Zero-point isotope shift between ⁹Be²⁸Si⁺ and ⁹Be²⁹Si⁺

The ²Π state of ⁹Be²⁸Si⁺, not rotating and with electron spin ignored, is modelled in cm⁻¹ on the whole line by

H = −3.561253 d²/dx² + V, V = 13350y² − 1200y³ + 1400y⁴ − 300y⁵, y = 1 − e⁻ˣ < 1.

Here x = 1.2(r − 2.325) for a bond length r in Å, and the reduced mass 6.816417 u gives the kinetic coefficient K = 3.561253. V was fitted to CCSD(T)/def2-TZVPP energies from 1.97 to 2.94 Å (rms error 7 cm⁻¹ about its unrounded minimum) and made to keep a single well outside that range; the rounded numbers define H.

For ⁹Be²⁹Si⁺ (reduced mass 6.874192 u) V is the same and K = 3.531322. With E(K) the lowest eigenvalue, bound Δ = E(3.561253) − E(3.531322), and the rms spread of r in ⁹Be²⁸Si⁺. All claims are about this model, not about experiment.

Bounds, including derived ones and any figure marked "at least", are rounded outwards (lower ones down, upper ones up). Percentages of Δ come from the printed bounds, and ⟨V⟩ is the printed upper bound less the kinetic energy.

Sturm's theorem gives V ≥ 13062y², a Morse curve, so at each K used below

E(K) ≥ √(13062K) − K/4.

This is 214.78 for ⁹Be²⁸Si⁺ and 213.88 for ⁹Be²⁹Si⁺. The state exp(−px − be⁻ˣ) has kinetic energy Kp/2. For ⁹Be²⁸Si⁺, p = 60.83 and b = 61.4 give 108.3155 and ⟨V⟩ ≈ 109.0191, so E ≤ 217.3346, with energy variance 5.815. For ⁹Be²⁹Si⁺, p = 61.13 and b = 61.7 give 107.9349 and ⟨V⟩ ≈ 108.4875, so E ≤ 216.4224, with energy variance 5.675. From V ≥ 13000y², the next levels are at least 637.4 and 634.8. Temple's inequality subtracts 5.815/420.07 and 5.675/418.38, leaving the lower bounds 217.3207 and 216.4088.

Subtracting gives −1.7 ≤ Δ ≤ 3.5 with the Morse bound, which does not even fix the sign. But H is linear in K, so E(K) is concave, and the slope Δ/0.029931 lies between those of chords reaching a distance h further out on either side, to fictitious masses. Errors in E are then multiplied by 0.029931/h, while curvature costs more as h grows. With h = 2, the Morse formula gives E(5.561253) ≥ 268.12 and E(1.531322) ≥ 141.04, so

(268.12 − 217.3346)/2 ≤ Δ/0.029931 ≤ (216.4224 − 141.04)/2, or 0.76 ≤ Δ ≤ 1.13.

The table repeats this with three grades of bound on E, each also calculated at the fictitious masses. The last multiplies the trial state by a sextic in y (5 ms per mass), which gives [217.3305280, 217.3305281] and [216.4183076, 216.4183077] for the two real ones.

Δ from | Morse | Temple | Temple, 7 functions
subtraction | [−1.7, 3.5] | [0.898, 0.926] | [0.9122203, 0.9122205]
h = 2 | [0.76, 1.13] | [0.80, 1.11] | [0.80, 1.11]
h = 0.5 | [0.71, 1.09] | [0.879, 0.951] | [0.880, 0.950]
h = 0.1 | [0.1, 1.7] | [0.899, 0.925] | [0.903, 0.921]
h = 0.04 | [−1.1, 2.9] | [0.896, 0.928] | [0.9077, 0.9168]
h = 0.007 | [−11, 12] | [0.84, 0.98] | [0.9098, 0.9147]

With the Morse bound, chords at h = 2 narrow the width from 570% of Δ to 41%. With Temple's, chords at h = 0.1 narrow the width from 3.1% of Δ to 2.9%. With 7 functions, subtraction (2.2×10⁻⁵% of Δ) beats the best chords (0.54%, at h = 0.007). The table's best ends give 0.9122203 ≤ Δ ≤ 0.9122205 cm⁻¹. The harmonic rule √13350·(√3.561253 − √3.531322) = 0.91822 is too high by at least 0.0059; less the Morse term 0.029931/4 it is 0.91074, too low by at least 0.0014.

The slope dE/dK is ⟨−d²/dx²⟩. Chords to K = 3.561253 ± 0.004, with 11 functions, put it between 30.4042 and 30.4215, so Heisenberg's inequality gives Var x ≥ 1/(4·30.4215). In the other direction, the sum rule Σₙ(Eₙ − E₀)|x₀ₙ|² = 3.561253 gives Var x ≤ 3.561253/(E₁ − E₀). From V ≥ 13100(y − 0.0008)² − 1, E₂ ≥ 1055, and Lehmann's method with 10 functions proves E₁ − E₀ ≥ 429.003. Dividing by the scale 1.2 Å⁻¹, the rms spread of r in ⁹Be²⁸Si⁺ lies in [7.554, 7.593] pm. A grid solution has 7.574 pm, with 0.98% of the sum rule beyond n = 1 (both uncertified). The harmonic value 7.5307 pm is too low by at least 0.023 pm.

Gaps and ratios use the printed bounds unless stated. Intermediate decimals and uncertified values are each rounded from full precision.